Barta's bound for the XY model on a 19-site fragment of the honeycomb lattice

For 19 spins 1/2, H = Σ (SᵢˣSⱼˣ + SᵢʸSⱼʸ) over 21 bonds: 1–4, 2–3, 2–6, 3–7, 4–5, 4–8, 6–9, 7–8, 7–10, 8–11, 9–10, 9–12, 10–13, 11–14, 12–15, 13–14, 13–16, 14–17, 15–16, 17–18, 17–19. Bound the lowest energy E with total Sᶻ = 1/2, and the step from E to the lowest energy with Sᶻ = 3/2.

Bounds are rounded outwards (lower ones down, upper ones up) unless marked “about”, and the stars' minima are rounded down. Errors and the step's range come from the printed bounds.

Rotating the sublattice {2,4,7,9,11,13,15,17} by π about z (Marshall) makes every exchange element −1/2, so E ≥ min Hψ/ψ for any ψ > 0 on the 92,378 configurations with 9 spins down. If a counts antiparallel bonds, ψ = 1 has Hψ/ψ = −0.5a. As a is at most 20 and averages 21×2×9×10/(19×18) = 210/19, −10 ≤ E ≤ −5.526.

Take ψ = tᵃ with t = 1.17. Exchanging an antiparallel bond's spins adds −½t^(the change in a) to the diagonal energy. The worst configuration at each a:
a | configurations | down spins of the worst | Hψ/ψ
20 | 6 | {1,2,5,7,9,11,13,15,17} | −½(2 + t⁻¹ + 7t⁻² + 5t⁻³ + 5t⁻⁴) ≥ −6.880
19 | 21 | {3,4,6,8,10,12,14,16,17} | −½(4 + 2t⁻¹ + 6t⁻² + 4t⁻³ + 3t⁻⁴) ≥ −7.096
18 | 111 | {1,3,5,6,10,11,12,16,17} | −½(t + 2 + 3t⁻¹ + 9t⁻² + 2t⁻³ + t⁻⁴) ≥ −7.046
17 | 451 | {1,2,5,7,10,11,12,16,17} | −½(6 + 5t⁻¹ + 6t⁻²) ≥ −7.329
16 | 1386 | {3,4,6,8,9,13,14,15,17} | −½(t + 8 + 4t⁻¹ + 3t⁻²) ≥ −7.391
15 | 3453 | {3,4,6,8,9,12,14,16,17} | −½(t⁴ + 8 + 4t⁻¹ + 2t⁻²) ≥ −7.377
14 | 7237 | {1,2,5,7,10,12,14,15,17} | −½(2t² + 2t + 8 + t⁻¹ + t⁻²) ≥ −7.332
13 | 11,395 | {1,3,5,7,9,10,14,15,17} | −½(t⁴ + 2t² + 2t + 6 + t⁻¹ + t⁻²) ≥ −7.269
12 | 14,922 | {1,2,3,4,9,12,13,14,17} | −½(2t³ + 2t² + t + 6 + t⁻¹) ≥ −6.983
11 | 16,049 | {1,3,4,9,10,12,13,14,17} | −½(3t³ + 3t² + 4 + t⁻¹) ≥ −6.884
10 | 14,463 | {1,2,3,5,11,12,14,15,17} | −½(t⁴ + 3t³ + 2t² + 4) ≥ −6.709
9 | 11,145 | {1,3,7,9,10,12,13,14,17} | −½(t⁴ + 3t³ + 3t² + 2) ≥ −6.393
8 | 6850 | {1,2,4,6,8,11,15,16,18} | −½(t⁴ + 3t³ + 4t²) ≥ −6.078
7 | 3239 | {1,2,4,6,8,11,13,14,16} | −½(3t⁴ + t³ + 3t²) ≥ −5.665
6 | 1226 | {1,2,4,5,6,9,10,13,16} | −½(3t⁴ + t³ + 2t²) ≥ −4.981
5 | 355 | {1,4,8,11…16} | −½(3t⁴ + t³ + t²) ≥ −4.297
4 | 64 | {1,4,5,9,10,12,13,15,16} | −½(3t⁴ + t³) ≥ −3.612
3 | 4 | {1…8,11} | −½(t⁴ + 2t³) ≥ −2.539
2 | 1 | {1,4,5,8,11,14,17,18,19} | −½(2t⁴) ≥ −1.874
So E ≥ −7.391. Raising t worsens the row a = 15, and lowering it a = 16. Numerically, those values of a hold 17% and 10% of the true state's weight.

For comparison, a star of d bonds with Sᶻ = m has its lowest level at −Δ/4 − ½√((d+1)²/4 + (Δ² − 1)m²) if |m| ≤ (d − 1)/2, where Δ = 0 is the zz coupling. Its polarized states, at Δd/4, lie higher. H is the sum of the stars of 2 and 3 bonds around {2,4,7,9,11,13,15,17}, with the minima −½√(1.5² − 1×0.5²) and −4/4, so E ≥ −3×0.708 − 5×1 = −7.124.

The eigenvector certifies −6.35209 ≤ E ≤ −6.35208. Barta's and Rayleigh's bounds, each optimized, with parameters counted after symmetry and errors relative to that upper end:
  tᵃ (1 parameter, 0.1 s): −7.379 (16%) and −6.145 (3.3%)
  a factor per bond and site (19 parameters, 0.3 s): −7.036 (11%) and −6.199 (2.4%)
  + pairs at distance 2 (35 parameters, 0.9 s): −6.682 (5.2%) and −6.318 (0.54%)
  + all pairs (73 parameters, 8 s): −6.507 (2.4%) and −6.3444 (0.12%)
Rayleigh's best t is about 1.268, and at its unrounded value Barta's bound is about −8.0.

With 8 spins down, such functions give [−6.421, −6.2488]. So by them alone the step lies between −6.421 + 6.3444 = −0.0766 and −6.2488 + 6.507 = 0.2582, which doesn't even show its sign. That sector's eigenvector certifies [−6.25537, −6.25536], and the two eigenvectors narrow the difference to [0.09671, 0.09673].